Boundary terms in a cluster bound for the extended Hubbard model on the Union Jack lattice at n = 1

Spin-½ electrons move on an infinite two-dimensional lattice with sites A and B in each cell. Each cell's bonds, with the far end's cell offset in brackets, are of two types:
  α (half-diagonals): A–B, B–A(1,0), B–A(0,1), B–A(1,1), with t = 1, V = −0.5
  β (sides): A–A(1,0), A–A(0,1), with t = 0.5, V = −0.25
Coordination numbers are 8 for A, and 4 for B.

  H = Σ_bonds [−t T_ij + V q_i q_j] + Σ_sites (U/2) q_i²,

with T_ij = Σ_σ (c†_iσ c_jσ + h.c.) and q_i = n_i − 1. Here U = 8. There is n = 1 electron per site, and e is the ground-state energy per site.

Take the cluster A00 B00 A01 B01 A11, with sites numbered 1 to 5 in that order. Sites are named by position, so B10 is site B of cell (1,0). Which equalities between the means of equivalent operators raise its lower bound on e most, once the weights of H's own terms are optimized?

Bounds are rounded outwards (lower ones down, upper ones up). Gaps and percentages come from the printed numbers.

Averaging a ground state over the lattice's symmetries keeps its energy and gives equivalent terms equal means. So if a cluster operator h has the same total coefficient, for each type of term, as one cell of H − μ Σ q_i, then 2e = ⟨h⟩, which is at least the lowest level λ of h over all sectors of particle number and Sᶻ. Each bound has its own best μ, and a cluster's means refer to a mixture of the lowest states of h with the right density. The cluster has the bonds α 12 23 25 34 45, β 13 35. Equal weights give
  h = −0.8(T_12 + T_23 + T_25 + T_34 + T_45) − 0.5(T_13 + T_35) + (4/3)(q_1² + q_3² + q_5²) + 2(q_2² + q_4²) − 0.4(q_1 q_2 + q_2 q_3 + q_2 q_5 + q_3 q_4 + q_4 q_5) − 0.25(q_1 q_3 + q_3 q_5) − μ[(1/3)(q_1 + q_3 + q_5) + 0.5(q_2 + q_4)],
and e ≥ −0.9869 at μ ≈ 1.36. The largest sector has 100 states. Some of the means that should agree are (uncertified)
  q_2² 0.197, q_4² 0.170;
  T_12 1.212, T_23 0.450, T_25 0.657, T_34 0.975, T_45 0.822;
  q_1 q_2 −0.106, q_2 q_3 −0.031, q_2 q_5 −0.046, q_3 q_4 −0.081, q_4 q_5 −0.064;
  T_13 0.255, T_35 0.087;
  q_1 −0.034, q_3 0.028, q_5 0.006;
  q_2 −0.012, q_4 0.012.
The optimized weights, at μ = 0.42, round to
  h = −0.55 T_12 − 1.1 T_23 − 1.04 T_25 − 0.65 T_34 − 0.66 T_45 − 0.32 T_13 − 0.68 T_35 + 0.34 q_1² + 1.94 q_3² + 1.72 q_5² + 3.65 q_2² + 0.35 q_4² + 0.41 q_1 q_2 − 0.23 q_2 q_3 − 0.1 q_2 q_5 − 0.94 q_3 q_4 − 1.14 q_4 q_5 − 0.12 q_1 q_3 − 0.38 q_3 q_5 − 0.31 q_1 − 0.08 q_3 − 0.03 q_5 − 0.35 q_2 − 0.07 q_4.
With 0, 1, 2, … electrons the lowest levels are about 6.34, 1.54, −0.87, −1.44, −1.761, −1.767, −1.767, −1.44, −0.37, 0.69, 4.66. The proved minimum gives e ≥ −1.7673/2 ≥ −0.8837. A separate certificate, not shown, has less rounded coefficients, and its own minimum over all particle numbers gives −0.8834.

Upper bounds come from trial states. Uncorrelated sites, filled at random so as to minimize just the on-site terms, have energy 0. A Hartree–Fock state (local spins up to 0.45, hardly any net spin) gives e ≤ −0.4480. Separate strips holding 7/9 of the bonds, in matrix-product states of bond dimension 120, give e ≤ −0.4415. A gap is the distance from a lower bound to −0.4480, relative to the energy 0.4480 gained over the uncorrelated sites.

If operators F and G are equivalent in the lattice, a multiple of F − G may be added to h, and the best one forces ⟨F⟩ = ⟨G⟩. We write S_i for the spin at i, X_ij = Σ_σ (c†_iσ c_jσ + h.c.)(n_i,−σ − ½), Y_ij = Σ_σ (c†_iσ c_jσ + h.c.)(n_i,−σ − n_j,−σ)² and S_ij = ½ c†_i σ c_j + h.c. (σ being the Pauli matrices). For the five types of operator whose means disagree most, among simple ones on up to three orbitals, imposing just the most violated relation gives
  S_4·S_35 − S_2·S_13, with mean 0.250: e ≥ −0.8624;
  X_53 − X_31, with mean 0.098: e ≥ −0.8605;
  S_1·S_2 − S_4·S_5, with mean 0.097: e ≥ −0.8771;
  Y_45 − Y_12, with mean 0.078: e ≥ −0.8714;
  q_3² T_12 − q_5² T_34, with mean 0.067: e ≥ −0.8716.
Each step below makes such trials and keeps the best, reoptimizing all coefficients. An arrow is a translation, and ~ another symmetry.
step | F | G | their sites | ⟨F⟩, ⟨G⟩ before | both after | lower bound | its rise as a share of the starting gap
1 | X_53 | X_31 | A11 A01 ~ A01 A00 | 0.111, 0.013 | 0.071 | −0.8605 | 5.3%
2 | S_4·S_35 | S_2·S_13 | B01 A01 A11 ~ B00 A00 A01 | 0.073, −0.137 | −0.034 | −0.8417 | 4.3%
3 | S_3·S_12 | S_3·S_45 | A01 A00 B00 ~ A01 B01 A11 | −0.008, −0.068 | −0.028 | −0.8358 | 1.4%
4 | X_35 | X_13 | A01 A11 ~ A00 A01 | 0.080, 0.010 | 0.065 | −0.8313 | 1.0%
5 | S_1·S_23 | S_5·S_34 | A00 B00 A01 ~ A11 A01 B01 | −0.004, −0.054 | −0.019 | −0.8273 | 0.9%
6 | Y_23 | Y_25 | B00 A01 ~ B00 A11 | 0.629, 0.587 | 0.592 | −0.8236 | 0.8%
7 | X_54 | X_12 | A11 B01 ~ A00 B00 | 0.047, −0.021 | 0.022 | −0.8199 | 0.8%
8 | q_1² S_2·S_3 | q_3² S_1·S_2 | A00 B00 A01 ~ A01 A00 B00 | −0.012, −0.038 | −0.035 | −0.8166 | 0.8%
9 | q_4² T_35 | q_2² T_35 | B01 A01 A11 ~ B00 A01 A11 | 0.059, 0.033 | 0.040 | −0.8147 | 0.4%

At step 8 the largest mismatch, 0.033 between S_4·S_5 and S_1·S_2, would have gained 0.0005, against 0.0033 for the one kept.

Optimizing the weights of H's terms imposes 16 relations and gives −0.8834. Whole families, with P_ij = c†_i↑ c†_i↓ c_j↓ c_j↑ + h.c. and R_kij = c†_k↑ c†_k↓ (c_i↓ c_j↑ + c_j↓ c_i↑) + h.c., add to that:
family | more relations | lower bound | share of that gap closed
+ X_ij | 13 | −0.8411 | 10%
+ S_k·S_ij | 13 | −0.8467 | 8.4%
+ q_k² T_ij | 13 | −0.8543 | 6.7%
+ Y_ij | 5 | −0.8678 | 3.6%
+ q_i² q_j² | 5 | −0.8729 | 2.4%
+ S_i·S_j | 5 | −0.8738 | 2.2%
+ q_k² S_i·S_j | 13 | −0.8739 | 2.2%
+ q_k S_i·S_j | 13 | −0.8781 | 1.2%
+ q_k T_ij | 13 | −0.8788 | 1.1%
+ q_i q_j² | 13 | −0.8791 | 1.0%
+ R_kij | 13 | −0.8810 | 0.6%
+ P_ij | 5 | −0.8825 | 0.2%
+ q_k q_i q_j | 3 | −0.8831 | 0.1%
+ the families on up to two orbitals together | 46 | −0.8234 | 14%
+ the families on up to three orbitals together | 127 | −0.7943 | 20%
The first eight families' largest mismatches at the optimized weights are X_53 0.111 against X_31 0.013; S_4·S_35 0.065 against S_2·S_13 −0.185; q_3² T_12 0.114 against q_5² T_34 0.047; Y_45 0.702 against Y_12 0.624; q_1² q_3² 0.027 against q_3² q_5² 0.015; S_1·S_2 −0.275 against S_4·S_5 −0.372; q_1² S_2·S_3 −0.020 against q_3² S_4·S_5 −0.036; q_2 S_4·S_5 0.009 against q_4 S_2·S_5 −0.006.
The last row took 7 s from a warm start, and the nine chosen relations reach 77% of its gain over their starting point.

The gap 0.3463 of the best bound splits among the terms of H by the difference of their uncertified means:
term | coefficient per site | mean in the bound | in the best trial state | part of the gap
q_i² on A | 2 | 0.1367 | 0.0953 | −0.083
q_i² on B | 2 | 0.1549 | 0.0953 | −0.119
T_ij on α bonds | −2 | 0.6845 | 0.4205 | 0.528
q_i q_j on α bonds | −1 | −0.0461 | −0.0223 | −0.024
T_ij on β bonds | −0.5 | 0.1154 | 0.0214 | 0.047
q_i q_j on β bonds | −0.25 | −0.0126 | −0.0009 | −0.003

Result: −0.7943 ≤ e ≤ −0.4480, a gap of 77%. The lower bound comes from adding the families on up to three orbitals together, by a separate certificate that is not shown.